A random-field ferromagnet on the square lattice, repeating every 16 sites

The infinite square lattice consists of the integer points (x, y), with metric R² = x² + y². Spins σ = ±1 have H = −Σ J σσ′ − Σ η σ, with bonds on the pairs at R² = 1. The couplings have periods (4,0) and (0,4). Counting x from 0 along each row, the rows y = 0 to 3 of a cell are abcd, efgh, ijkl, mnop. Two letters name a bond, which may cross into the next cell. Unless listed, J = 1 and η = 0.

Sample 1: η = −1 on b, l; η = 2 on e, g; η = −3 on a; η = 3 on f; η = −4 on d.
Sample 2: η = 2 on l; η = −3 on a, m; η = 3 on b, e, j; η = −4 on c, f, n.
Sample 3: η = 1 on b, k; η = −2 on c; η = 2 on h, o; η = −3 on d, e, f, n; η = 3 on g; η = −4 on l; η = 4 on a, p.
Sample 4: η = −1 on f, j; η = 2 on m; η = −3 on b, e, k; η = 3 on g, l, o; η = −4 on a, c, d, i; η = 4 on h.

Bound each sample's ground-state energy per cell, E₀, over all configurations of the infinite lattice.

Per cell, E = −S + 2W, where S is the sum of the strengths |J| and |η|, and W is that sum over the broken (positive) terms. A path of bonds between opposite fields, written [a…b], must break a bond or an end's field. If such paths are weighted so that those through each term add to at most its strength, their total weight is at most W. Those tried here repeat no letter and have at most 6 terms.

Sample 1 has S = 48. Its shortest candidates have 3 terms ([ae], [bf]), and the best weights give W ≥ 2. Breaking ae, bf in every cell would pay for these, but gives [bcg] no break. Allowing up to 4, 5 terms (16, 40 candidates) gives 5, 7.
The certificate puts weight 1 on [ae], [abf], [dhg], [gkl], [amie], [bnjf], [dcgf]. So E₀ ≥ −48 + 2·7 = −34.
Setting σ = −1 on the whole cell breaks e, f, g (a single letter is a field), so W = 7 and E₀ = −34. The shortest paths proved 29% of W. A ground state can break terms with spare strength only at zero density, and here these are ad, bc, co, dp, ef, eh, hl, ij, il, jk, ko, lp, mn, mp, no, op, d.

Sample 2 has S = 61. Its shortest candidates have 3 terms ([ab], [ae], [bc], [bf], [bn], [ef], [fj], [jn]), and the best weights give W ≥ 7. Breaking ae, ef, fj, jn, b in every cell would pay for these, but gives [eim] no break. Allowing up to 4, 5 terms (16, 88 candidates) gives 9, 11.
The certificate puts weight 1 on [ae], [ab], [bf], [bc], [ef], [fj], [jn], [jim], [lpm], [ehgf], [lkon]. So E₀ ≥ −61 + 2·11 = −39.
Setting σ = −1 on the whole cell breaks b, e, j, l, so W = 11 and E₀ = −39. The shortest paths proved 64% of W. Strength is spare on ad, am, bn, cd, cg, co, dh, dp, ei, gk, hl, il, jk, mn, op, a, c, m, n.

Sample 3 has S = 67. Its shortest candidates have 3 terms ([ad], [ae], [bc], [bf], [bn], [cg], [co], [dh], [dp], [eh], [fg], [hl], [kl], [lp], [no]), and the best weights give W ≥ 12. Breaking ad, ae, cg, co, dp, fg, kl, lp, no, b, h in every cell would pay for these, but gives [amn] no break. Allowing up to 4, 5 terms (49, 130 candidates) gives 16, 17.
The certificate puts weight 1 on [ae], [ad], [bn], [cg], [co], [dp], [eh], [fg], [hl], [lp], [amn], [abf], [dhg], [fjk], [lko], [nop], [eimp]. So E₀ ≥ −67 + 2·17 = −33.
Setting σ = −1 on the whole cell breaks a, b, g, h, k, o, p, so W = 17 and E₀ = −33. The shortest paths proved 71% of W. Strength is spare on bc, cd, ef, gk, ij, il, jn, l.

Sample 4 has S = 74. Its shortest candidates have 3 terms ([am], [cg], [co], [dh], [eh], [fg], [gk], [il], [im], [kl], [ko]), and the best weights give W ≥ 11. Breaking am, cg, co, dh, eh, fg, gk, il, im, kl, ko in every cell would pay for these, but gives [bno] no break. Allowing up to 4 terms (49 candidates) gives 13.
The certificate puts weight 1 on [am], [cg], [co], [dh], [eh], [fg], [gk], [im], [il], [ko], [kl], [dpl], [jno]. So E₀ ≥ −74 + 2·13 = −48.
Setting σ = +1 only on g, h, l breaks cg, dh, eh, fg, gk, il, kl, lp, m, o, so W = 13 and E₀ = −48. The shortest paths proved 85% of W. Strength is spare on ab, ad, ae, bc, bf, bn, cd, ef, ei, fj, gh, hl, ij, jk, mn, mp, op, a, b, c, d, e, h, i.

All this took 0.8 s.